Lower bounds from smaller clusters, for a biexciton with hole masses 1.5 and 1 and electron masses 10 and 1

Four point charges move in continuous three-dimensional space, with H = Σ pᵢ²/2mᵢ + Σᵢ<ⱼ qᵢqⱼ/rᵢⱼ and ħ = 1. Particles 1 to 4 have charges −1, +1, +1, −1 and masses 10, 1.5, 1, 1. E is the bottom of the spectrum, at zero total momentum. Labels such as 12 name groups of particles. Bound E by splitting H.

Bounds are rounded outwards (lower ones down, upper ones up), with the hydrogen molecules' inverse masses rounded down. Gaps, and percentages of them, come from the printed numbers.

If H is split into pieces, E is at least the sum of their ground energies. An attraction −g/r with kinetic energy νk²/2, where the momentum k is conjugate to the separation, has the ground energy −g²/(2ν). An isolated pair has ν = 1/mᵢ + 1/mⱼ:
attracting pairs | g | ν | energy alone
12 | 1 | 23/30 | −15/23
13 | 1 | 1.1 | −5/11
24 | 1 | 5/3 | −0.3
34 | 1 | 2 | −0.25

Drop the repulsions (14, 23) and divide each particle's kinetic energy equally among its attractions. Rounded down, the pairs get ν₁₂ = 0.3833; ν₁₃ = 0.55; ν₂₄ = 5/6; ν₃₄ = 1, so E ≥ −½[1/0.3833 + 1/0.55 + 1/(5/6) + 1/1] ≥ −3.3136. Better, particle 1 gives 0.57 to 12 and 0.43 to 13; 2 gives 0.95 to 12 and 0.05 to 24; 3 gives 0.65 to 13 and 0.35 to 34; 4 gives 0.66 to 24 and 0.34 to 34. Then ν₁₂ = 0.6903; ν₁₃ = 0.693; ν₂₄ = 0.6933; ν₃₄ = 0.69, and E ≥ −½[1/0.6903 + 1/0.693 + 1/0.6933 + 1/0.69] ≥ −2.8917.

At zero total momentum p₁ can be eliminated, and any combination Σcₙpₙ with cⱼ − cᵢ = 1 (and c₁ = 0) is conjugate to the separation of i and j. A semidefinite program picks
k₁₂ = p₂ + 0.14p₃ + 0.35p₄, ν₁₂ = 0.674
k₁₃ = 0.09p₂ + p₃ + 0.28p₄, ν₁₃ = 0.865
k₂₄ = −0.27p₂ + 0.13p₃ + 0.73p₄, ν₂₄ = 1.047
k₃₄ = 0.07p₂ − 0.42p₃ + 0.58p₄, ν₃₄ = 1.136
To three decimals, Σνk² is 0.763p₂² + 1.096p₃² + 1.09p₄² + 0.204p₂·p₃ + 0.195p₂·p₄ + 0.196p₃·p₄, and twice the kinetic energy is 0.767p₂² + 1.1p₃² + 1.1p₄² + 0.2p₂·p₃ + 0.2p₂·p₄ + 0.2p₃·p₄. Unrounded, the latter minus the former is positive semidefinite. So E ≥ −½[1/0.674 + 1/0.865 + 1/1.047 + 1/1.136] ≥ −2.2376.

A triple can also keep part of a repulsion. Each takes a positive part of the kinetic form, which fixes its three ν (rounded here, with their shares of the isolated values; the rest of each is spent in triples that lack that pair). Its energy is at least inf (hφ)/φ for its Hamiltonian h and any φ > 0 (Barta). Here log φ is a polynomial of 255 terms in compactified distances, and Bernstein expansions verify the infimum. With optimized shares:
123: potential −0.56/r₁₂ − 0.71/r₁₃ + 0.68/r₂₃, with ν₁₂ = 0.3994 (52%), ν₁₃ = 0.6281 (57%), ν₂₃ = 0.6034 (36%). Its pair 13 alone would have −0.4013, and the triple is above −0.40563.
124: potential −0.44/r₁₂ − 0.69/r₂₄ + 0.64/r₁₄, with ν₁₂ = 0.3626 (47%), ν₂₄ = 0.8309 (50%), ν₁₄ = 0.1580 (14%). Its pair 24 alone would have −0.2865, and the triple is above −0.28843.
134: potential −0.29/r₁₃ − 0.56/r₃₄ + 0.36/r₁₄, with ν₁₃ = 0.4219 (38%), ν₃₄ = 0.9466 (47%), ν₁₄ = 0.1395 (13%). Its pair 34 alone would have −0.1656, and the triple is above −0.16675.
234: potential −0.31/r₂₄ − 0.44/r₃₄ + 0.32/r₂₃, with ν₂₄ = 0.5850 (35%), ν₃₄ = 0.8040 (40%), ν₂₃ = 0.0348 (2.1%). Its pair 34 alone would have −0.1204, and the triple is above −0.13177.
So E ≥ −0.40563 − 0.28843 − 0.16675 − 0.13177 ≥ −0.9926.

Alternatively, keep all six forces. At each distance R of its nuclei, a hydrogen molecule's electrons lie above the clamped curve W(R), which includes 1/R and is bounded below separately. Let −ε(s) be the resulting lower bound on the nuclear motion sk²/2 + W, so that ε(0) = 1.1746. Reversing all charges, let 2 and 3 play the molecule's electrons, with an inverse mass of at least a = 0.6666, and keep only the relative motion of 1 and 4, whose inverse masses, rounded down, add up to ν = 1.1. Scaling gives s = ν/a ≥ 1.6, and E ≥ −ε/a = −1.0118/0.6666 ≥ −1.5179. Better, give a share θ of the whole potential to this molecule, with a = 0.6666, and the rest to a second, of opposite charges, in which 1 and 4 play the electrons, with inverse mass b = 0.1. What is left lets the nuclei vibrate with s = (1.1 − 2b)/a ≥ 1.3 and (1.6666 − 2a)/b ≥ 3.3. So E ≥ −1.0118θ²/a − 1.0118(1 − θ)²/b, whose maximum, near θ = 0.870, is at least −1.3199. The value ε = 1.0118 isn't set by the well, but is all that is proved about W beyond R = 170.

From above, 200 correlated Gaussians give E ≤ −0.9023, in ball arithmetic. Relative to that energy:
pieces | E ≥ | gap | seconds
pairs, equal shares | −3.3136 | 267% | –
pairs, tuned shares | −2.8917 | 220% | –
pairs, mixed momenta | −2.2376 | 148% | 0.03
triples | −0.9926 | 10% | 95
one hydrogen molecule | −1.5179 | 68% | –
two hydrogen molecules | −1.3199 | 46% | –
Thus −0.9926 ≤ E ≤ −0.9023, from the row for triples. Triples close 93% of the gap that pairs leave.

The rest is uncertified. The triples' own trial energies add up to −0.9846, so up to about 8.9% of their gap comes from bounding them, and the rest from the splitting. With the repulsions dropped, the best triples would give about −2.16. In the Gaussian state the repulsion is 0.109 (14) and 0.111 (23), or 16% of the pairs' gap of 1.3353. Each triple's mean in that state exceeds its bound. The last column is the loss, relative to |E|, of the best splitting without that triple and its copies.
triple | mean | excess, over all copies | loss without it
123 | −0.37179 | 0.03384 | 28%
124 | −0.26203 | 0.02640 | 25%
134 | −0.15276 | 0.01399 | 14%
234 | −0.11575 | 0.01602 | 12%

The relaxations' optimal ⟨1/r⟩, beside the Gaussian state's:
pairs | coupling | pairs' optimum | triples' optimum | Gaussians
12 | −1 | 1.48 | 1.0 | 1.29
13 | −1 | 1.16 | 0.59 | 0.126
14 | +1 | dropped | 0.30 | 0.109
23 | +1 | dropped | 0.28 | 0.111
24 | −1 | 0.955 | 0.46 | 0.113
34 | −1 | 0.880 | 0.48 | 0.497